Young-diagram inequalities for the SU(3) strip of corner-sharing triangles with pendant sites

For each n ∈ ℤ, the sites aₙ, bₙ and cₙ have three states (colours), P swaps two sites, and

H = Σₙ [P(aₙ, bₙ) + P(bₙ, aₙ₊₁) + 2 P(aₙ, aₙ₊₁) + P(bₙ, cₙ)].

Bound the ground-state energy per cell, e, in exact rationals.

Bounds and percentage ranges are rounded outwards (lower ends down, upper ends up), but values after ≈ are rounded to the nearest. The gap and percentages come from the printed bounds.

Averaged over n, let x = ⟨P(aₙ, bₙ) + P(bₙ, aₙ₊₁)⟩/2, y = ⟨P(aₙ, aₙ₊₁)⟩ and z = ⟨P(bₙ, cₙ)⟩, so that e = 2x + 2y + z. A block here is two groups of sites, with one coupling inside each and one between them. The sum P(A) of all swaps in a group equals Σ(column − row) over the boxes of its Young diagram, which has at most three rows and is written by row lengths. The swaps across are P(A; B) = P(A ∪ B) − P(A) − P(B), and α⊗β → γ gives the diagrams of A, B and A ∪ B. A block's lowest level, averaged over its images under the lattice's symmetries, is a linear inequality on the means, and a linear program combines these.

Single bonds give x ≥ −1, y ≥ −1 and z ≥ −1, so e ≥ −2 − 2 − 1 = −5. Such blocks of three gain nothing in x, y and z alone.

Blocks of four sites:
- P(a₁, b₁, a₃; a₂) is least for [21]⊗[1] → [211], at −2 − 0 = −2, so x + 2y ≥ −2 (the last optimum had −3).
- P(a₁, c₁, a₂; b₁) is least for [21]⊗[1] → [211], at −2 − 0 = −2, so 2x + z ≥ −2 (was −3).
Then e = (x + 2y) + (1/2)(2x + z) + (1/2)z ≥ −2 − 1 − 1/2 = −7/2 = −3.5. An optimal point is x = −1/2, y = −3/4, z = −1.

Blocks of five sites:
- P(a₁, b₁, b₂, a₃; a₂) is least for [22]⊗[1] → [221], at −2 − 0 = −2, tied with [31]⊗[1] → [311], so x + y ≥ −1 (was −5/4).
Then e = 2(x + y) + z ≥ −2 − 1 = −3. An optimal point is x = 0, y = −1, z = −1. Such blocks of six gain nothing in x, y and z alone.

All two-group blocks of up to six among seven consecutive sites (ordered a₁, b₁, c₁, a₂, …), with 13 unknowns, stay at −3.

From above, take products of antisymmetrized blocks. A swap is −1 inside one, and between blocks its mean is the chance of equal colours. Periods of 1, 2, 3 and 4 cells were searched.
- Single sites, repeated every two cells: give colour 1 to a₁, c₁, c₂, colour 2 to b₁, b₂ and colour 3 to a₂. Then x = 0, y = 0 and z = 0, so e ≤ 0.
- Pairs, repeated every four cells: antisymmetrize a₁a₂ in colours {1, 2}, b₁c₁ in colours {1, 3}, b₂c₂ in colours {1, 3}, a₃a₄ in colours {2, 3}, b₃c₃ in colours {1, 2} and b₄c₄ in colours {1, 3}. Then x = 1/4, y = (−2×1 + 2×1/4)/4 = −3/8 and z = −1, so e ≤ −5/4 = −1.25.
- Up to three sites, repeated every two cells: antisymmetrize a₁b₁a₂ in a singlet and b₂c₂ in colours {1, 2}; give colour 1 to c₁. Then x = (−2×1 + 2×1/3)/4 = −1/3, y = (−1 + 1/3)/2 = −1/3 and z = (1/3 − 1)/2 = −1/3, so e ≤ −5/3 ≈ −1.6667.

Numerically, weighted clusters of 9 sites certify e ≥ −2.726 (1 s for the best cluster tried), and a matrix-product state of bond dimension 32 certifies e ≤ −2.344 (2 s). The gap between the rational bounds −3 and −5/3 is 1.33, about 33% of the best upper bound's depth below the infinite-temperature energy of 5/3. By the numerical bounds, the rational lower bound's own error is 20 to 50% of that gap.

The matrix-product state has x = −0.348, y = −0.452 and z = −0.744 (uncertified).

With coupling J on the x and z bonds, e = 2Jx + 2y + Jz. The inequalities above give:

J | optimal x, y, z | e ≥
0 to 1 | 0, −1, −1 | −2 − J
1 to 8 | −1/2, −1/2, −1 | −1 − 2J